Raising a lower bound with T1 and T2 operators, a few at a time: 3 electrons in 6 orbitals of MgGa at 3.70 Å

MgGa, with its nuclei 3.70 Å apart along z. We keep 3 electrons in 6 localized ROHF/def2-SVP orbitals of the doublet, and freeze the other 40. Filled in the mean field: 1 = s(Mg). Half filled: 2 = px(Ga). Empty: 3 = py(Mg), 4 = px(Mg), 5 = pz(Ga), 6 = pz(Mg).

Let a_p and b_p remove an up and a down electron from orbital p, and E_pq = a_p†a_q + b_p†b_q. Then H = Σ h_pq E_pq + ½ Σ (pq|rs) (E_pq E_rs − δ_qr E_ps) is defined by these rounded integrals, with h_pq = h_qp and (pq|rs) = (qp|rs) = (rs|pq). Any others are set to zero. That can drop small repulsion integrals, apart from their mean field, which we add to h. With that and the rounding, this H is only a model of the active space. Energies are in millihartree.
h11 = −677, h22 = −485, h33 = −514, h44 = −506, h55 = −471, h66 = −509, h15 = −2, h16 = −37, h24 = −24, h56 = 52
(11|11) = 275, (11|22) = 141, (11|33) = 254, (11|44) = 251, (11|55) = 155, (11|66) = 258, (22|22) = 284, (22|33) = 129, (22|44) = 136, (22|55) = 267, (22|66) = 141, (33|33) = 258, (33|44) = 226, (33|55) = 139, (33|66) = 231, (44|44) = 252, (44|55) = 143, (44|66) = 229, (55|55) = 320, (55|66) = 154, (66|66) = 263
(12|12) = 3, (13|13) = 55, (14|14) = 53, (15|15) = 13, (16|16) = 56, (24|24) = 8, (25|25) = 16, (26|26) = 2, (34|34) = 14, (35|35) = 3, (36|36) = 15, (45|45) = 4, (46|46) = 14, (56|56) = 2
(11|15) = 25, (11|16) = 8, (11|24) = 16, (22|15) = −25, (22|16) = 29, (22|24) = −24, (22|56) = 4, (33|15) = 25, (33|16) = 4, (33|24) = 14, (44|15) = 23, (44|16) = 3, (44|24) = 17, (55|15) = −31, (55|16) = 33, (55|24) = −21, (55|56) = 5, (66|15) = 19, (66|16) = −2, (66|24) = 13
(12|14) = 8, (12|25) = −4, (12|26) = 2, (12|45) = 2, (12|46) = 2, (13|35) = 12, (14|26) = 4, (14|45) = 12, (15|16) = −6, (15|24) = 7, (16|56) = 5, (23|34) = 2, (25|45) = −3, (25|46) = −2, (26|46) = 3

E₀ is the lowest energy of this finite-basis H for 3 electrons with total spin 1/2. ⟨H⟩ is linear in the moments γ_pq = ⟨E_pq⟩ and Γ(pq|rs) = ⟨E_pq E_rs⟩ − δ_qr γ_ps, the spin-free one- and two-electron reduced density matrices (RDMs). As H is real, we can take the state to be real, with γ_pq = γ_qp and Γ(pq|rs) = Γ(rs|pq) = Γ(qp|sr). Minimizing ⟨H⟩ over all values of the moments that meet a chosen set of necessary conditions is a semidefinite program, and gives a lower bound (the variational 2-RDM method, or bootstrap).

Our operators are the excitations E_pq, the triplet excitations M_pq = √6 b_p†a_q, the singlet pairs S_pq = b_q a_p + b_p a_q, the triplet pairs T_pq = √6 a_q a_p, the hole pairs S† and T†, and c_p = √2 a_p and c†. The square roots only clear fractions. Averaging a state over all directions of its spin leaves γ and Γ unchanged, so we always do so, for trial states too. Then γ and Γ determine the averages of our operators' products, through ⟨a_p†a_q⟩ = γ_pq/2, ⟨a_p†b_r†b_s a_q⟩ = [2Γ(pq|rs) + Γ(ps|rq)]/6 and ⟨a_p†a_r†a_s a_q⟩ = [Γ(pq|rs) − Γ(ps|rq)]/6, and the same with a and b exchanged.

The N-representability conditions that we impose are:
- Sum rules, two for the number of electrons and one for the total spin: Σ γ_pp = 3, Σ_r Γ(pq|rr) = 2γ_pq and Σ Γ(pq|qp) = 0.
- The square O†O has ⟨O†O⟩ ≥ 0 for every real combination O of the operators in a chosen basis, so that their moment matrix ⟨A†B⟩ is positive semidefinite. It has a block for each type of operator, and the constant 1 counts as type E. Complete blocks give the P (S, T), Q (S†, T†) and G (E, M) conditions.

For a cubic operator O, the three-body terms cancel in the anticommutator {O†, O} = O†O + OO†, which we take as its square. So ⟨{O†, O}⟩ ≥ 0 is one more condition on the same moments (Erdahl). Cubic operators in the basis get blocks of their own, with entries ⟨{A†, B}⟩. The blocks Ec and Ma hold the products E_pq c_r (spin 1/2) and M_pq a_r (spin 3/2), and if complete they give the T2 condition. Sc and Ta hold S_pq c_r (spin 1/2) and T_pq a_r (spin 3/2), and give T1. Not all are independent, as S_pq c_r + S_qr c_p + S_rp c_q = 0. As in the T2′ condition, block Ec can also take linear operators L′ and L″, through ⟨(O + L′)†(O + L′) + (O + L″)(O + L″)†⟩ ≥ 0. We still write this as ⟨{O†, O}⟩, counting L′ and L″ among O's terms and marking them, as in c1′ and c1″.

This H is small enough to diagonalize, so we do that first. To make a trial state, we take the main kets of the exact lowest state, and optimize and round their amplitudes. This trial state, which we don't normalize, gives an upper bound. In its kets, pq creates the singlet pair a_p†b_q† + a_q†b_p†, pp creates a_p†b_p†, and a lone p creates a_p†.
ψ = 200|11 2⟩ − 32|33 2⟩ − 32|66 2⟩ − 30|44 2⟩ − 8|15 4⟩ + 8|56 2⟩ + 6|22 4⟩ + 6|26 1⟩ − 4|25 1⟩ − 4|55 2⟩ + 2|11 4⟩ − 2|14 6⟩ + 2|16 2⟩ − 2|55 4⟩ + |56 4⟩
Its energy is U ≈ −1312.466, and its correlation energy, counted from its first ket, is 27. The orbitals hold 1.85, 1.00, 0.05, 0.05, 0.01 and 0.05 electrons, each rounded separately. By the gap we mean U minus the lower bound, and by a gain or loss a rise or fall of the lower bound. We also use E₀ to judge our progress and decide when to stop.

We start with every linear and quadratic operator in the basis. The bound is then −1314.703.

At each step we look for single operators or small groups that would rule out the current minimizer, and shortlist them, mainly by cheap estimates that use ψ. We try each candidate by solving again, and keep the one that raises the bound most per operator. Those that we show or work through are picked afterwards: the winner, and a sample that favours large gains and violations. Choices are made before rounding, and ties or very near ties are broken arbitrarily. Gains, losses and computed bounds follow from the rounded gaps, so a very small gain or loss shows as zero. Moments, matrix entries, weights and other diagnostics are each rounded from unrounded values, so they can disagree in the last digits, or show as zero when small. Numbers are computed in floating point unless they are called proved. Proved bounds are rounded outwards, and the windows between them come from the printed numbers, as do percentages. By the minimizer we mean the optimal moments, taken near their analytic centre if they aren't unique.

The dual solution is a certificate: it writes ⟨H⟩ as the bound plus nonnegative terms, such as weighted squares. A term's slack is its value in ψ, so the slacks add up to the gap and show where the bound, or ψ, falls short. In a tight certificate, an operator's square can therefore have a large weight only if the operator nearly annihilates ψ. A certificate's split into squares isn't unique, so squares that we quote in different places can come from different splits.

Step 1. The gap is 2.237. We try 21 candidates, and show 5.
Terms with most slack, taking at most one from each block: the square of E14 + 0.98 E46 − 0.89 E64 + 0.62 E12 + … with weight 11 has 0.37; the square of S55 + 0.3 S33 + 0.29 S66 + 0.2 S44 + … with weight 32 has 0.30; the square of S11† + 0.15 S66† + 0.15 S33† + 0.14 S44† + … with weight 5.4 has 0.21.
Gains from some candidates: E11c1, E13c3, E14c4, E22c1 and E44c1 → 0.055; M11a5 → 0.029; M42a4, M45a6 and M64a5 → 0.014; M42a6, M44a5, M52a4, M62a4 and M65a6 → 0.060; S11c4, S33c4, S55c4, S56c4 and S66c4 → 0.194.
A larger group can help where its members can't. So when progress is slow, we may also add many of a block's operators at once, and repeatedly drop those that the certificate needs least. Of the groups along the way that are small enough for one step (never over 14) and keep over 15% of the gain that the pruning starts with, we take the one that gains most per operator. Blocks that are hardly violated or lack fewer than four operators are left out. A dash means that the operators added gain too little to be worth pruning, or that pruning left no such group. In blocks Ec, Ma and Sc the pruning starts from only 64 of the missing operators.
block | lowest eigenvalue if complete | missing operators | gain from all | group left by pruning | its gain | per operator
Ec | −0.11 | 228 | 2.153 | E11c1, E11c5, E13c3, E14c4, E15c1, E15c5, E15c6, E16c5, E16c6, E22c1, E55c1 | 0.677 | 0.062
Ma | −0.033 | 90 | 0.709 | M11a5, M13a5, M31a5, M31a6, M32a4, M35a6, M42a3, M45a6, M52a6, M54a5, M61a3, M62a6, M63a5, M64a5 | 0.175 | 0.013
Sc | −0.055 | 90 | 0.316 | S11c5, S11c6, S16c5, S22c6, S33c5, S33c6, S44c5, S44c6, S55c6, S56c1, S66c5 | 0.080 | 0.0073
We keep E11c1, E11c5, E13c3, E14c4, E15c1, E15c5, E15c6, E16c5, E16c6, E22c1 and E55c1.

In tables, O combines the new operators, and perhaps some already in the basis, so that its square has a negative average at the minimizer.

Steps 2 to 8, showing only what we keep:
step | gap | add | O | ⟨{O†, O}⟩ | in ψ | gain
2 | 1.560 | E65c1 | (no short one found with round coefficients and a sizeable violation) | – | – | 0.083
3 | 1.477 | E42c1 | (no short one found with round coefficients and a sizeable violation) | – | – | 0.059
4 | 1.418 | c1′ | (no short one found with round coefficients and a sizeable violation) | – | – | 0.042
5 | 1.376 | E25c2 | (no short one found with round coefficients and a sizeable violation) | – | – | 0.069
6 | 1.307 | E24c5 | c1′ − 0.99 E11c1 − 0.1 E55c1 + 0.07 E24c5 − 0.03 E25c2 | −0.00032 | 0.0092 | 0.053
7 | 1.254 | M42a4 | M42a4 | −0.050 | 0.013 | 0.039
8 | 1.215 | E44c1 | E44c1 − 0.3 E14c4 − 0.3 E55c1 − 0.04 E24c5 − 0.04 E42c1 | −0.0046 | 0.010 | 0.044

If a square averages to −v at the minimizer, forcing it up to zero should raise the bound by about kv²/2, where k is its stiffness. A new operator often gains more than that, since it allows other squares too. One extra solve gives the stiffness of every square: 1/k = gᵀ(∇²Φ)⁻¹g, where g is the gradient of that average with respect to the independent moments, and Φ = −μ Σ log det is the interior-point solver's barrier, summed over the blocks and scalar inequalities, at the central path's point with μ = gap/200.

Step 9. The gap is 1.171. We try 31 candidates, and show 6.
Terms with most slack: the square of c1′ − 0.95 E22c1 − 0.72 E55c1 + 0.55 E15c1 + … with weight 13 has 0.19; the square of E14 + 0.32 E46 − 0.27 E64 + 0.21 E26 + … with weight 35 has 0.19.
add | lowest eigenvector of the enlarged matrix | eigenvalue −v | eigenvector's square in ψ | k | kv²/2 | gain
E12c4 | 0.6 c1′ − 0.5 E22c1 − 0.4 E44c1 + 0.03 E12c4 + … | −0.0015 | 0.0051 | 22000 | 0.025 | 0.042
E14c2 | 0.6 c1′ − 0.5 E22c1 − 0.4 E44c1 + 0.03 E14c2 + … | −0.0013 | 0.0050 | 24000 | 0.020 | 0.037
E31c3 | 0.7 E31c3 + 0.4 c1′ − 0.4 E22c1 − 0.3 E44c1 + … | −0.0015 | 0.0028 | 5500 | 0.006 | 0.019
c5′ | 0.6 E22c1 − 0.6 c1′ + 0.4 E55c1 − 0.1 c5′ + … | −0.00094 | 0.0049 | 72000 | 0.032 | 0.033
M22a4, M45a6, M64a5 | 0.9 M42a4 − 0.3 M64a5 + 0.2 M45a6 − 0.03 M22a4 | −0.012 | 0.013 | 320 | 0.023 | 0.024
M32a3 | M32a3 + … | −0.018 | <0.0001 | 27 | 0.004 | 0.004
We keep E12c4, which takes two electrons from px(Ga) and px(Mg) and puts one into s(Mg).

Step 10. The gap is 1.129. We try 30 candidates, and show 9.
Slack in each block or other part of the certificate, leaving out any that rounds to zero: E 0.30, M 0.19, S 0.18, T 0.21, Ec 0.22, Ma 0.03.
The minimizer has Γ(11|22) = 1.741 (1.85 in ψ), γ11 = 1.8398, Γ(11|11) = 1.8313 and Γ(12|21) = −0.8817. For O = E12c1 + 0.5 E11c2,
⟨{O†, O}⟩ = [2γ11 − Γ(11|11) + Γ(11|22) + 2Γ(12|21)] + 0.25[2γ11 + 2Γ(11|11)] − [γ11 + Γ(11|11)] = 1.8259 + 1.8356 − 3.6711 = −0.0096, against 0.0094 in ψ.
Adding E11c2 and E12c1 would give the enlarged matrix the lowest eigenvalue −0.0078, whose eigenvector's square has stiffness 28, which suggests a gain of 0.001. They gain 0.001. The new minimizer satisfies this square mainly by moving Γ(12|21) from −0.8817 to −0.8767.
Other candidates:
add | eigenvector | −v | in ψ | k | kv²/2 | gain
E12c2 | 0.6 E22c1 − 0.4 E12c2 + 0.4 E55c1 − 0.4 c1′ + … | −0.023 | 0.0060 | 29 | 0.008 | 0.024
E12c2, E14c2, c1″ | 0.5 E22c1 − 0.4 E12c2 + 0.4 c1″ − 0.3 c1′ + … | −0.038 | 0.0056 | 21 | 0.015 | 0.114
E14c2 | 0.5 c1′ − 0.5 E22c1 − 0.5 E44c1 + 0.06 E14c2 + … | −0.0042 | 0.0032 | 3700 | 0.033 | 0.088
E42c6 | 0.6 E22c1 + 0.5 E55c1 − 0.4 c1′ + 0.07 E42c6 + … | −0.00046 | 0.0046 | 50000 | 0.005 | 0.014
E45c2 | 0.6 E22c1 + 0.5 E55c1 − 0.4 c1′ + 0.1 E45c2 + … | −0.00064 | 0.0047 | 41000 | 0.008 | 0.018
E56c5 | 0.7 c1′ − 0.5 E22c1 − 0.3 E55c1 − 0.08 E56c5 + … | −0.00083 | 0.0047 | 38000 | 0.013 | 0.025
M22a4, M45a6, M64a5 | 0.9 M42a4 − 0.3 M64a5 + 0.2 M45a6 − 0.03 M22a4 | −0.013 | 0.013 | 360 | 0.030 | 0.026
M32a3 | M32a3 + … | −0.018 | <0.0001 | 26 | 0.004 | 0.004
We keep E14c2, which takes two electrons from px(Ga) and px(Mg) and puts one into s(Mg).

Step 11. The gap is 1.041. We try 31 candidates, and show 9.
The minimizer has Γ(23|32) = −0.009 (−0.024 in ψ; coefficient 0 in ⟨H⟩). For A = M32a3,
⟨{A†, A}⟩ = 3γ33 − Γ(22|33) − 2Γ(23|32) − 3Γ(33|33) = −0.018
So O = A has ⟨{O†, O}⟩ = −0.018, against 0 in ψ.
Adding M32a3 would give eigenvalue −0.018 and stiffness 25, so we expect 0.004. It gains 0.004.
Other candidates:
add | eigenvector | −v | in ψ | k | kv²/2 | gain
E12c2 | 0.6 E22c1 + 0.4 E55c1 − 0.4 E12c2 − 0.4 c1′ + … | −0.019 | 0.0032 | 32 | 0.006 | 0.019
E22c5 | 0.6 c1′ − 0.5 E22c1 − 0.4 E55c1 − 0.07 E22c5 + … | −0.0011 | 0.0031 | 54000 | 0.033 | 0.036
E26c2 | 0.7 c1′ − 0.4 E44c1 − 0.4 E22c1 + 0.03 E26c2 + … | −0.0014 | 0.0029 | 18000 | 0.018 | 0.038
E31c3 | 0.7 E31c3 + 0.4 c1′ − 0.4 E22c1 − 0.3 E44c1 + … | −0.0016 | 0.0014 | 7300 | 0.009 | 0.025
E45c2 | 0.6 E22c1 + 0.5 E55c1 − 0.4 c1′ + 0.1 E45c2 + … | −0.00067 | 0.0038 | 38000 | 0.009 | 0.018
c5′ | 0.6 E22c1 − 0.5 c1′ + 0.5 E55c1 − 0.1 c5′ + … | −0.00072 | 0.0031 | 98000 | 0.025 | 0.026
c1″ | 0.7 c1″ + 0.3 E22c1 − 0.3 c1′ + 0.3 E44c1 + … | −0.0011 | 0.0042 | 4400 | 0.003 | 0.008
M22a4, M45a6, M64a5 | 0.9 M42a4 − 0.3 M64a5 + 0.3 M45a6 − 0.03 M22a4 | −0.012 | 0.013 | 440 | 0.032 | 0.030
We keep E26c2, which takes two electrons from px(Ga) and pz(Mg) and puts one into px(Ga).

Step 12. The gap is 1.003. We try 31 candidates, and show 10.
The minimizer has Γ(23|32) = −0.001 (−0.024 in ψ; coefficient 0 in ⟨H⟩) and Γ(24|42) = −0.008 (−0.022 in ψ; coefficient 8 in ⟨H⟩, counting every term with this moment). For A = M32a4 and B = M42a3,
⟨{A†, A}⟩ = 3γ33 − 2Γ(22|33) + Γ(22|44) − Γ(23|32) − Γ(24|42) − 2Γ(33|44) − Γ(34|43) = 0.112
⟨{A†, B}⟩ = −3Γ(34|34) = −0.134, ⟨{B†, B}⟩ = 3γ44 + Γ(22|33) − 2Γ(22|44) − Γ(23|32) − Γ(24|42) − 2Γ(33|44) − Γ(34|43) = 0.129
So O = A + 0.9B has ⟨{O†, O}⟩ = −0.025, against 0.013 in ψ.
Adding M32a4 and M42a3 would give eigenvalue −0.013 and stiffness 92, so we expect 0.008. They gain 0.007, though neither helps alone.
Other candidates:
add | eigenvector | −v | in ψ | k | kv²/2 | gain
E12c2 | 0.6 E22c1 + 0.4 E55c1 − 0.4 c1′ − 0.4 E12c2 + … | −0.019 | 0.0031 | 34 | 0.006 | 0.020
E22c5 | 0.6 c1′ − 0.5 E22c1 − 0.4 E55c1 − 0.07 E22c5 + … | −0.0011 | 0.0029 | 51000 | 0.031 | 0.039
E55c5 | 0.6 E22c1 + 0.5 E55c1 − 0.5 c1′ − 0.08 E55c5 + … | −0.00041 | 0.0030 | 54000 | 0.005 | 0.010
E56c1 | 0.6 E22c1 − 0.6 c1′ + 0.4 E55c1 − 0.2 E56c1 + … | −0.0011 | 0.0030 | 31000 | 0.019 | 0.031
E56c5 | 0.7 c1′ − 0.5 E22c1 − 0.3 E55c1 − 0.08 E56c5 + … | −0.0010 | 0.0027 | 42000 | 0.021 | 0.036
E66c5 | 0.6 c1′ − 0.5 E22c1 − 0.4 E55c1 + 0.04 E66c5 + … | −0.00033 | 0.0030 | 170000 | 0.009 | 0.014
c5′ | 0.6 E22c1 − 0.6 c1′ + 0.5 E55c1 − 0.1 c5′ + … | −0.00071 | 0.0028 | 100000 | 0.025 | 0.027
M11a4 | 0.9 M42a4 − 0.3 M11a4 | −0.0039 | 0.015 | 500 | 0.004 | 0.008
M32a3 | M32a3 + … | −0.032 | <0.0001 | 25 | 0.013 | 0.011
We keep E22c5, which takes two electrons from px(Ga) and pz(Ga) and puts one into px(Ga).

Step 13. The gap is 0.964. We try 31 candidates, and show 9.
The minimizer has Γ(24|42) = −0.009 (−0.022 in ψ; coefficient 8 in ⟨H⟩). For A = M42a4 and B = M22a4,
⟨{A†, A}⟩ = 3γ44 − Γ(22|44) − 2Γ(24|42) − 3Γ(44|44) = 0
⟨{A†, B}⟩ = 3γ24 − 3Γ(22|24) − 3Γ(24|44) = 0.100, ⟨{B†, B}⟩ = 3γ22 − 3Γ(22|22) − Γ(22|44) − 2Γ(24|42) = 2.78
So O = A − 0.04B has ⟨{O†, O}⟩ = −0.0036, against 0.016 in ψ.
Adding M22a4 would give eigenvalue −0.0036 and stiffness 770, so we expect 0.005. It gains 0.008.
Other candidates:
add | eigenvector | −v | in ψ | k | kv²/2 | gain
E12c2 | 0.6 E22c1 − 0.4 E12c2 + 0.4 E55c1 − 0.4 c1′ + … | −0.022 | 0.0028 | 28 | 0.007 | 0.020
E21c4 | 0.7 E44c1 + 0.4 E11c1 − 0.3 c1′ − 0.2 E21c4 + … | −0.0025 | 0.0077 | 4400 | 0.014 | 0.026
E42c5 | 0.6 E22c1 + 0.5 E55c1 − 0.4 c1′ − 0.1 E42c5 + … | −0.0011 | 0.0039 | 36000 | 0.022 | 0.034
E33c1 | 0.7 E33c1 − 0.4 c1′ + 0.4 E22c1 − 0.3 E13c3 + … | −0.0033 | 0.0012 | 1500 | 0.008 | 0.034
E66c5 | 0.6 c1′ − 0.5 E22c1 − 0.4 E55c1 + 0.05 E66c5 + … | −0.00061 | 0.0026 | 140000 | 0.026 | 0.025
c5′ | 0.6 c1′ − 0.6 E22c1 − 0.5 E55c1 + 0.08 c5′ + … | −0.00032 | 0.0026 | 120000 | 0.006 | 0.013
M32a3 | M32a3 + … | −0.033 | <0.0001 | 25 | 0.014 | 0.011
M33a4 | 0.8 M42a4 − 0.6 M33a4 | −0.0024 | 0.0073 | 460 | 0.001 | 0.002
We keep E42c5, which takes two electrons from px(Ga) and pz(Ga) and puts one into px(Mg). Since E42c5 takes an electron from the nearly empty pz(Ga), and its adjoint takes an electron from the nearly empty px(Mg), both nearly annihilate ψ, and its square averages to only 0.049 there. The new certificate has E42c5 in the square of c1′ − 0.89 E22c1 − 0.69 E55c1 + 0.18 E42c5 + …, with weight 16.

Step 14. The gap is 0.930. We try 31 candidates, and show 9.
The minimizer has Γ(24|42) = −0.009 (−0.022 in ψ; coefficient 8 in ⟨H⟩). For A = M42a4 and B = M22a4,
⟨{A†, A}⟩ = 3γ44 − Γ(22|44) − 2Γ(24|42) − 3Γ(44|44) = 0
⟨{A†, B}⟩ = 3γ24 − 3Γ(22|24) − 3Γ(24|44) = 0.098, ⟨{B†, B}⟩ = 3γ22 − 3Γ(22|22) − Γ(22|44) − 2Γ(24|42) = 2.79
So O = A − 0.04B has ⟨{O†, O}⟩ = −0.0034, against 0.016 in ψ.
Adding M22a4 would give eigenvalue −0.0034 and stiffness 960, so we expect 0.006. It gains 0.008.
Other candidates:
add | eigenvector | −v | in ψ | k | kv²/2 | gain
E12c2 | 0.6 E22c1 − 0.4 E12c2 − 0.4 c1′ + 0.4 E55c1 + … | −0.024 | 0.0028 | 26 | 0.007 | 0.021
E33c1 | 0.7 E33c1 − 0.4 c1′ + 0.4 E22c1 + 0.3 E44c1 + … | −0.0031 | 0.0012 | 1500 | 0.007 | 0.033
E54c2 | 0.8 E44c1 − 0.3 c1′ + 0.3 E11c1 + 0.1 E54c2 + … | −0.0013 | 0.0028 | 5300 | 0.004 | 0.013
E56c5 | 0.7 c1′ − 0.5 E22c1 − 0.4 E55c1 − 0.07 E56c5 + … | −0.00058 | 0.0024 | 80000 | 0.013 | 0.022
E66c5 | 0.6 c1′ − 0.5 E22c1 − 0.4 E55c1 + 0.05 E66c5 + … | −0.00049 | 0.0026 | 160000 | 0.019 | 0.020
M32a3 | M32a3 + … | −0.032 | <0.0001 | 24 | 0.012 | 0.010
M32a4, M42a3 | 0.7 M32a4 + 0.7 M42a3 | −0.013 | 0.0066 | 91 | 0.008 | 0.006
M33a5 | M33a5 | −0.0057 | 0 | 430 | 0.007 | 0.010
We keep E33c1, which takes two electrons from s(Mg) and py(Mg) and puts one into py(Mg). To see why E33c1 and E13c3 go together, note that (E33c1)†|33 2⟩ = −2 (E13c3)†|11 2⟩. These kets have amplitudes −32 and 200 in ψ, so they cancel in the adjoint of E33c1 − 0.32 E13c3. Its square averages to 0.0054 in ψ, against 0.19 for E33c1 alone. The new certificate has E33c1 in the square of c1′ − 0.73 E22c1 − 0.54 E55c1 − 0.53 E33c1 + 0.29 E13c3 + …, with weight 21, and its cross terms with E33c1 supply 13 of the coefficient 55 of Γ(13|13) in ⟨H⟩.

Step 15. The gap is 0.897. We try 31 candidates, and show 9.
The minimizer has Γ(25|64) = 0.024 (0.003 in ψ; coefficient −4 in ⟨H⟩) and Γ(24|42) = −0.009 (−0.022 in ψ; coefficient 8 in ⟨H⟩). For A = M42a4, B = M45a6 and C = M64a5,
⟨{A†, A}⟩ = 3γ44 − Γ(22|44) − 2Γ(24|42) − 3Γ(44|44) = 0
⟨{A†, B}⟩ = Γ(25|46) − Γ(26|45) = 0.006, ⟨{B†, B}⟩ = 3γ44 − 2Γ(44|55) − 2Γ(44|66) − Γ(45|54) − Γ(46|64) + Γ(55|66) − Γ(56|65) = 0.13
⟨{A†, C}⟩ = Γ(24|65) + 2Γ(25|64) = 0.028, ⟨{B†, C}⟩ = 3Γ(46|46) = 0.137, ⟨{C†, C}⟩ = 3γ66 + Γ(44|55) − 2Γ(44|66) − Γ(45|54) − Γ(46|64) − 2Γ(55|66) − Γ(56|65) = 0.20
So O = A + 0.3B − 0.3C has ⟨{O†, O}⟩ = −0.0082, against 0.012 in ψ.
Adding M45a6 and M64a5 would give eigenvalue −0.0079 and stiffness 580, so we expect 0.018. They gain 0.018, and separately they gain 0.001 and 0.010.
Other candidates:
add | eigenvector | −v | in ψ | k | kv²/2 | gain
E12c2 | 0.6 E22c1 − 0.4 E12c2 + 0.4 E55c1 − 0.4 c1′ + … | −0.022 | 0.0028 | 26 | 0.006 | 0.021
E21c4 | 0.7 E44c1 + 0.4 E11c1 − 0.3 c1′ − 0.2 E21c4 + … | −0.0025 | 0.0070 | 4700 | 0.015 | 0.029
E61c6 | 0.7 E44c1 − 0.5 c1′ + 0.4 E11c1 − 0.2 E61c6 + … | −0.00041 | 0.0019 | 32000 | 0.003 | 0.010
E66c5 | 0.6 c1′ − 0.5 E22c1 − 0.4 E55c1 + 0.05 E66c5 + … | −0.00042 | 0.0024 | 190000 | 0.017 | 0.019
c6″ | 0.6 c1′ − 0.4 E44c1 − 0.4 E22c1 + 0.013 c6″ + … | −0.00026 | 0.0016 | 120000 | 0.004 | 0.011
M11a4, M45a6, M64a5 | 0.9 M42a4 − 0.3 M11a4 − 0.3 M64a5 + 0.2 M45a6 | −0.012 | 0.013 | 500 | 0.036 | 0.030
M11a4, M64a5, M64a6 | 0.9 M42a4 − 0.3 M11a4 + 0.2 M64a6 − 0.1 M64a5 | −0.010 | 0.015 | 540 | 0.027 | 0.026
M32a3 | M32a3 + … | −0.030 | <0.0001 | 24 | 0.011 | 0.010
We keep E21c4, which takes two electrons from s(Mg) and px(Mg) and puts one into px(Ga). Since E21c4 takes an electron from the nearly empty px(Mg), and its adjoint puts an electron into the nearly full s(Mg), both nearly annihilate ψ, and its square averages to only 0.11 there. The new certificate has E21c4 in the square of E44c1 − 0.8 c1′ + 0.46 E11c1 + 0.25 E22c1 − 0.13 E21c4 + …, with weight 13, and its cross terms with E21c4 supply 6.7 of the coefficient 16 of Γ(12|41) in ⟨H⟩.

Step 16. The gap is 0.868. We try 31 candidates, and show 8.
Terms with most slack: the square of T45 − 0.87 T14 + 0.49 T26 − 0.26 T46 + … with weight 7.2 has 0.15; the square of c1′ − 0.74 E22c1 − 0.55 E55c1 − 0.55 E33c1 + … with weight 21 has 0.13.
The minimizer has Γ(24|42) = −0.010 (−0.022 in ψ; coefficient 8 in ⟨H⟩) and Γ(25|64) = 0.024 (0.003 in ψ; coefficient −4 in ⟨H⟩). For A = M42a4 and B = M64a5,
⟨{A†, A}⟩ = 3γ44 − Γ(22|44) − 2Γ(24|42) − 3Γ(44|44) = 0
⟨{A†, B}⟩ = Γ(24|65) + 2Γ(25|64) = 0.028, ⟨{B†, B}⟩ = 3γ66 + Γ(44|55) − 2Γ(44|66) − Γ(45|54) − Γ(46|64) − 2Γ(55|66) − Γ(56|65) = 0.20
So O = A − 0.1B has ⟨{O†, O}⟩ = −0.0036, against 0.013 in ψ.
Adding M64a5 would give eigenvalue −0.0040 and stiffness 970, so we expect 0.008. It gains 0.010.
Other candidates:
add | eigenvector | −v | in ψ | k | kv²/2 | gain
E12c2 | 0.6 E22c1 − 0.4 E12c2 + 0.4 E55c1 − 0.4 c1′ + … | −0.024 | 0.0029 | 25 | 0.007 | 0.022
E24c1 | 0.7 E44c1 − 0.5 c1′ + 0.3 E11c1 − 0.08 E24c1 + … | −0.00044 | 0.0034 | 28000 | 0.003 | 0.010
E26c4 | 0.8 E44c1 + 0.4 E11c1 − 0.3 c1′ − 0.03 E26c4 + … | −0.0016 | 0.0054 | 21000 | 0.027 | 0.031
E66c5 | 0.6 c1′ − 0.5 E22c1 − 0.4 E55c1 + 0.05 E66c5 + … | −0.00040 | 0.0024 | 220000 | 0.018 | 0.019
M32a3 | M32a3 + … | −0.027 | <0.0001 | 24 | 0.009 | 0.009
M32a4, M42a3, M43a4 | 0.7 M32a4 + 0.6 M42a3 + 0.3 M43a4 | −0.014 | 0.0069 | 120 | 0.012 | 0.013
M32a4, M42a3, M63a5 | 0.7 M32a4 + 0.7 M42a3 − 0.1 M63a5 | −0.014 | 0.0080 | 98 | 0.010 | 0.009
We keep E26c4, which takes two electrons from px(Mg) and pz(Mg) and puts one into px(Ga).

Step 17. The gap is 0.837. We try 40 candidates, and show 7.
The minimizer has Γ(24|42) = −0.010 (−0.022 in ψ; coefficient 8 in ⟨H⟩). For A = M42a4 and B = M33a4,
⟨{A†, A}⟩ = 3γ44 − Γ(22|44) − 2Γ(24|42) − 3Γ(44|44) = 0
⟨{A†, B}⟩ = −2Γ(23|34) − Γ(24|33) = 0.0019, ⟨{B†, B}⟩ = 3γ33 − 3Γ(33|33) − Γ(33|44) − 2Γ(34|43) = 0.0004
So O = A − 0.9B has ⟨{O†, O}⟩ = −0.0031, against 0.013 in ψ.
Adding M33a4 would give eigenvalue −0.0017 and stiffness 490, so we expect 0.001. It gains 0.001.
Other candidates:
add | eigenvector | −v | in ψ | k | kv²/2 | gain
E12c2 | 0.6 E22c1 − 0.4 E12c2 + 0.4 E55c1 − 0.4 c1′ + … | −0.024 | 0.0030 | 25 | 0.007 | 0.022
E24c1 | 0.7 E44c1 − 0.5 c1′ + 0.3 E11c1 − 0.08 E24c1 + … | −0.00049 | 0.0036 | 26000 | 0.003 | 0.011
E54c2 | 0.8 E44c1 − 0.4 c1′ + 0.3 E11c1 + 0.1 E54c2 + … | −0.0010 | 0.0037 | 7300 | 0.004 | 0.013
E62c5, E62c6, E66c2 | 0.9 E62c6 + 0.5 E66c2 − 0.2 E62c5 | −0.0024 | 0.0074 | 100 | <0.001 | 0.000
M32a3 | M32a3 + … | −0.024 | <0.0001 | 24 | 0.007 | 0.007
M64a5 | M42a4 − 0.1 M64a5 | −0.0038 | 0.014 | 970 | 0.007 | 0.009
We keep E12c2, which takes two electrons from px(Ga) and puts one into s(Mg).

Step 18. The gap is 0.815. We try 44 candidates, and show 6.
Slack by part: E 0.15, M 0.11, S 0.13, T 0.19, Ec 0.21, Ma 0.03.
The minimizer has Γ(23|32) = −0.010 (−0.024 in ψ; coefficient 0 in ⟨H⟩). For A = M32a3,
⟨{A†, A}⟩ = 3γ33 − Γ(22|33) − 2Γ(23|32) − 3Γ(33|33) = −0.024
So O = A has ⟨{O†, O}⟩ = −0.024, against 0 in ψ.
Adding M32a3 would give eigenvalue −0.024 and stiffness 24, so we expect 0.007. It gains 0.007.
Other candidates:
add | eigenvector | −v | in ψ | k | kv²/2 | gain
E24c1 | 0.6 E44c1 − 0.6 c1′ + 0.3 E11c1 − 0.09 E24c1 + … | −0.00061 | 0.0035 | 26000 | 0.005 | 0.016
E34c5, E35c4, E45c3 | 0.6 E45c3 + 0.5 E34c5 + 0.5 E35c4 | −0.0035 | 0.0034 | 870 | 0.005 | 0.008
E66c5 | 0.6 c1′ − 0.5 E22c1 − 0.4 E55c1 + 0.04 E66c5 + … | −0.00039 | 0.0023 | 240000 | 0.018 | 0.019
M33a5 | M33a5 | −0.0033 | 0 | 460 | 0.003 | 0.006
M64a5 | M42a4 − 0.1 M64a5 | −0.0038 | 0.014 | 960 | 0.007 | 0.009
We keep E66c5, which takes two electrons from pz(Ga) and pz(Mg) and puts one into pz(Mg).

Step 19. The gap is 0.796. We try 44 candidates, and show 9.
The minimizer has Γ(26|62) = −0.037 (−0.024 in ψ; coefficient 2 in ⟨H⟩). For A = E62c6, B = E66c2 and C = E62c5,
⟨{A†, A}⟩ = 2γ66 + Γ(22|66) + 2Γ(26|62) − Γ(66|66) = 0.0573
⟨{A†, B}⟩ = −γ66 − Γ(66|66) = −0.1153, ⟨{B†, B}⟩ = 2γ66 + 2Γ(66|66) = 0.231
⟨{A†, C}⟩ = Γ(22|56) − Γ(56|66) = −0.0027, ⟨{B†, C}⟩ = Γ(25|62) − Γ(56|66) = 0.025, ⟨{C†, C}⟩ = 2γ66 + Γ(22|55) + 2Γ(26|62) − Γ(55|66) = 0.054
So O = A + 0.5B − 0.2C has ⟨{O†, O}⟩ = −0.0020, against 0.010 in ψ.
Adding E62c5, E62c6 and E66c2 would give eigenvalue −0.0018 and stiffness 93, so we expect less than 0.001. They gain 0.000.
Other candidates:
add | eigenvector | −v | in ψ | k | kv²/2 | gain
E22c6 | 0.6 c1′ − 0.5 E44c1 − 0.3 E22c1 + 0.016 E22c6 + … | −0.00033 | 0.0021 | 150000 | 0.008 | 0.015
E24c1 | 0.6 E44c1 − 0.6 c1′ + 0.3 E11c1 − 0.1 E24c1 + … | −0.00068 | 0.0035 | 22000 | 0.005 | 0.017
E33c5 | 0.6 c1′ − 0.5 E22c1 − 0.4 E55c1 + 0.04 E33c5 + … | −0.00024 | 0.0024 | 280000 | 0.008 | 0.012
E42c6, E44c5, E45c4 | 0.9 E45c4 + 0.4 E44c5 − 0.1 E42c6 + 0.09 E44c1 + … | −0.0050 | 0.0064 | 550 | 0.007 | 0.020
E42c6, E62c4 | 0.6 E44c1 − 0.5 E55c1 − 0.4 E22c1 + 0.3 E11c1 + … | −0.00037 | 0.0049 | 40000 | 0.003 | 0.007
M32a3 | M32a3 + … | −0.023 | <0.0001 | 24 | 0.006 | 0.007
M32a4, M42a3 | 0.8 M32a4 + 0.7 M42a3 | −0.010 | 0.0073 | 95 | 0.005 | 0.005
M64a5 | M42a4 − 0.1 M64a5 | −0.0037 | 0.014 | 1000 | 0.007 | 0.009
We keep E24c1, which takes two electrons from s(Mg) and px(Mg) and puts one into px(Ga).

Step 20. The gap is 0.779. We try 48 candidates, and show 6.
The minimizer has Γ(23|32) = −0.009 (−0.024 in ψ; coefficient 0 in ⟨H⟩). For A = M32a3,
⟨{A†, A}⟩ = 3γ33 − Γ(22|33) − 2Γ(23|32) − 3Γ(33|33) = −0.026
So O = A has ⟨{O†, O}⟩ = −0.026, against 0 in ψ.
Adding M32a3 would give eigenvalue −0.026 and stiffness 26, so we expect 0.009. It gains 0.009.
Other candidates:
add | eigenvector | −v | in ψ | k | kv²/2 | gain
E21c2 | 0.6 c1′ − 0.5 E22c1 − 0.4 E55c1 + 0.009 E21c2 + … | −0.00010 | 0.0024 | 230000 | 0.001 | 0.003
E35c3 | 0.6 c1′ − 0.5 E22c1 − 0.4 E55c1 − 0.08 E35c3 + … | −0.00025 | 0.0024 | 170000 | 0.005 | 0.012
E56c1 | 0.6 c1′ − 0.5 E22c1 − 0.3 E55c1 + 0.2 E56c1 + … | −0.00059 | 0.0029 | 46000 | 0.008 | 0.021
E61c5 | 0.5 c1′ − 0.5 E22c1 − 0.5 E55c1 − 0.05 E61c5 + … | −0.00011 | 0.0026 | 200000 | 0.001 | 0.005
M32a4, M42a3 | 0.7 M32a4 + 0.7 M42a3 | −0.011 | 0.0071 | 100 | 0.006 | 0.006
We keep E56c1, which takes two electrons from s(Mg) and pz(Mg) and puts one into pz(Ga).

Step 21. The gap is 0.758. We try 44 candidates, and show 6.
The minimizer has Γ(23|32) = −0.011 (−0.024 in ψ; coefficient 0 in ⟨H⟩) and Γ(24|42) = −0.012 (−0.022 in ψ; coefficient 8 in ⟨H⟩). For A = M32a4, B = M42a3 and C = M63a5,
⟨{A†, A}⟩ = 3γ33 − 2Γ(22|33) + Γ(22|44) − Γ(23|32) − Γ(24|42) − 2Γ(33|44) − Γ(34|43) = 0.109
⟨{A†, B}⟩ = −3Γ(34|34) = −0.133, ⟨{B†, B}⟩ = 3γ44 + Γ(22|33) − 2Γ(22|44) − Γ(23|32) − Γ(24|42) − 2Γ(33|44) − Γ(34|43) = 0.141
⟨{A†, C}⟩ = 0, ⟨{B†, C}⟩ = Γ(24|65) + 2Γ(25|64) = 0.03, ⟨{C†, C}⟩ = 3γ66 + Γ(33|55) − 2Γ(33|66) − Γ(35|53) − Γ(36|63) − 2Γ(55|66) − Γ(56|65) = 0.16
So O = A + 0.9B − 0.1C has ⟨{O†, O}⟩ = −0.020, against 0.013 in ψ.
Adding M32a4, M42a3 and M63a5 would give eigenvalue −0.011 and stiffness 100, so we expect 0.006. They gain 0.007, though none of them helps alone.
Other candidates:
add | eigenvector | −v | in ψ | k | kv²/2 | gain
E16c1 | 0.6 c1′ − 0.5 E44c1 − 0.3 E22c1 − 0.016 E16c1 + … | −0.00036 | 0.0023 | 140000 | 0.009 | 0.017
E54c2 | 0.8 E44c1 − 0.4 c1′ + 0.3 E11c1 + 0.1 E54c2 + … | −0.0015 | 0.0037 | 5500 | 0.006 | 0.021
E66c1 | 0.7 E44c1 − 0.5 c1′ + 0.3 E11c1 + 0.2 E66c1 + … | −0.00023 | 0.0029 | 53000 | 0.001 | 0.005
M32a3 | M32a3 + … | −0.022 | <0.0001 | 26 | 0.006 | 0.008
M32a4, M42a3 | 0.7 M32a4 + 0.7 M42a3 | −0.0094 | 0.0070 | 100 | 0.004 | 0.005
We keep E54c2, which takes two electrons from px(Ga) and px(Mg) and puts one into pz(Ga).

Step 22. The gap is 0.737. We try 44 candidates, and show 9.
The minimizer has Γ(24|42) = −0.012 (−0.022 in ψ; coefficient 8 in ⟨H⟩) and Γ(25|64) = 0.020 (0.003 in ψ; coefficient −4 in ⟨H⟩). For A = M42a4 and B = M64a5,
⟨{A†, A}⟩ = 3γ44 − Γ(22|44) − 2Γ(24|42) − 3Γ(44|44) = 0
⟨{A†, B}⟩ = Γ(24|65) + 2Γ(25|64) = 0.024, ⟨{B†, B}⟩ = 3γ66 + Γ(44|55) − 2Γ(44|66) − Γ(45|54) − Γ(46|64) − 2Γ(55|66) − Γ(56|65) = 0.18
So O = A − 0.1B has ⟨{O†, O}⟩ = −0.0030, against 0.013 in ψ.
Adding M64a5 would give eigenvalue −0.0032 and stiffness 1000, so we expect 0.005. It gains 0.007.
Other candidates:
add | eigenvector | −v | in ψ | k | kv²/2 | gain
E11c6 | 0.6 c1′ − 0.5 E44c1 − 0.4 E22c1 + 0.008 E11c6 + … | −0.00031 | 0.0023 | 160000 | 0.008 | 0.016
E16c1 | 0.6 c1′ − 0.5 E44c1 − 0.3 E22c1 − 0.016 E16c1 + … | −0.00033 | 0.0023 | 160000 | 0.009 | 0.017
E22c6 | 0.6 c1′ − 0.5 E44c1 − 0.4 E22c1 + 0.016 E22c6 + … | −0.00037 | 0.0022 | 160000 | 0.011 | 0.019
E35c3 | 0.6 c1′ − 0.5 E22c1 − 0.4 E55c1 − 0.07 E35c3 + … | −0.00021 | 0.0025 | 160000 | 0.004 | 0.010
c1″ | 0.6 c1″ + 0.5 E44c1 − 0.4 c1′ − 0.3 E14c4 + … | −0.00033 | 0.0043 | 29000 | 0.002 | 0.005
M32a3 | M32a3 + … | −0.023 | <0.0001 | 26 | 0.007 | 0.007
M32a4, M42a3 | 0.7 M32a4 + 0.7 M42a3 | −0.010 | 0.0070 | 100 | 0.005 | 0.004
M45a6, M64a5 | 0.9 M42a4 − 0.4 M64a5 + 0.3 M45a6 | −0.0088 | 0.010 | 530 | 0.021 | 0.019
We keep E22c6, which takes two electrons from px(Ga) and pz(Mg) and puts one into px(Ga).

Step 23. The gap is 0.718. We try 47 candidates, and show 6.
add | eigenvector | −v | in ψ | k | kv²/2 | gain
E32c6, E36c2, E62c3 | 0.6 E36c2 + 0.6 E32c6 + 0.5 E62c3 | −0.0049 | 0.0061 | 120 | 0.001 | 0.001
E42c6, E46c2, E62c4 | 0.6 E62c4 + 0.5 E46c2 + 0.5 E42c6 − 0.3 E44c1 + … | −0.0094 | 0.0062 | 170 | 0.008 | 0.033
E52c4 | 0.8 E44c1 + 0.3 E11c1 − 0.3 c1′ + 0.1 E52c4 + … | −0.0012 | 0.0035 | 9300 | 0.007 | 0.013
E65c6 | 0.6 c1′ − 0.5 E22c1 − 0.4 E55c1 + 0.06 E65c6 + … | −0.00015 | 0.0024 | 200000 | 0.002 | 0.007
M11a6, M55a6, M65a6 | 0.9 M65a6 + 0.4 M55a6 + 0.2 M11a6 | −0.010 | 0.0019 | 550 | 0.028 | 0.035
M32a3 | M32a3 + … | −0.031 | <0.0001 | 26 | 0.012 | 0.011
We keep E52c4, which takes two electrons from px(Ga) and px(Mg) and puts one into pz(Ga).

Step 24. The gap is 0.705. We try 48 candidates, and show 5.
Gains from some candidates: E21c2 → 0.004; E33c5 → 0.011; M32a4 and M42a3 → 0.007; M33a6 → 0.000; M45a6 and M64a5 → 0.022.
We again add many operators at once and prune them. In blocks Ec and Ma the pruning starts from only 64 of the missing operators.
block | lowest eigenvalue if complete | missing operators | gain from all | group left by pruning | its gain | per operator
Ec | −0.022 | 196 | 0.621 | E11c2, E12c1, E41c4, E42c6, E44c5, E45c2, E45c4, E46c2, E46c4, E62c4, E64c2, E64c4, c6′, c1″ | 0.130 | 0.0093
Ma | −0.030 | 89 | 0.278 | M14a6, M22a4, M32a3, M51a4, M52a6, M54a5, M54a6, M55a6, M61a4, M62a6, M64a5, M64a6, M65a6 | 0.162 | 0.012
We keep M14a6, M22a4, M32a3, M51a4, M52a6, M54a5, M54a6, M55a6, M61a4, M62a6, M64a5, M64a6 and M65a6.

At steps 3, 4, 11 and 20 we also tried adding many operators at once and pruning them, but got no better small group. With 46 operators added, the bound is −1313.009 and the gap is 0.543. We stop here to keep the program small.

To judge what completing one block would gain, we can add up kv²/2 over the negative eigenvectors that it would have at the last minimizer:
block | lowest eigenvalue | Σ kv²/2 | gain
Ec | −0.012 | 0.55 | 0.459
Ma | −0.0077 | 0.10 | 0.116
Sc | 0 | 0 | 0.000
Ta | 0.15 | 0 | 0.000
Completing every cubic block would leave a gap of 0.084.

To see which of the first 18 choices still matter, we take each out of the final basis in turn:
operators | gain when added | loss if removed now
E11c1, E11c5, E13c3, E14c4, E15c1, E15c5, E15c6, E16c5, E16c6, E22c1, E55c1 | 0.677 | 1.639
E65c1 | 0.083 | 0.142
E42c1 | 0.059 | 0.010
c1′ | 0.042 | 0.383
E25c2 | 0.069 | 0.131
E24c5 | 0.053 | 0.201
M42a4 | 0.039 | 0.167
E44c1 | 0.044 | 0.142
E12c4 | 0.042 | 0.189
E14c2 | 0.088 | 0.189
E26c2 | 0.038 | 0.121
E22c5 | 0.039 | 0.054
E42c5 | 0.034 | 0.020
E33c1 | 0.033 | 0.032
E21c4 | 0.029 | 0.090
E26c4 | 0.031 | 0.028
E12c2 | 0.022 | 0.035
E66c5 | 0.019 | 0.016

The sum-of-squares certificate for the conditions that we chose, rounded to rational numbers and verified in exact arithmetic, proves E₀ ≥ −1313.010. These are some of its main squares:
weight | operator | slack
51 | E66 + 0.94 E33 + 0.94 E44 − 1.87 + … | 0.05
46 | E16 + 0.16 E61 + 0.14 E15 − 0.1 E24 + … | 0.02
39 | S33 + 0.19 S11 + 0.12 S15 + 0.08 S66 + … | 0.001
31 | c1′ − 0.65 E22c1 − 0.53 E44c1 − 0.41 E55c1 + … | 0.13
6.5 | E44c1 − 0.5 E55c1 + 0.38 E11c1 − 0.37 E22c1 + … | 0.04
5.5 | M61a4 + 0.9 M51a4 + 0.69 M64a6 + 0.58 M42a4 + … | 0.06
Note that E11c1|11 2⟩ = E22c1|11 2⟩. So this ket of ψ is annihilated by E11c1 − E22c1. Its square averages to 0.15 in ψ, against 1.9 for E11c1 alone.

With the trial state, we have proved −1313.010 ≤ E₀ ≤ −1312.466, a window of 0.544, or 2.0% of ψ's correlation energy. Our earlier diagonalization gave E₀ ≈ −1312.514, so the lower bound is off by 0.496 and the upper by 0.048.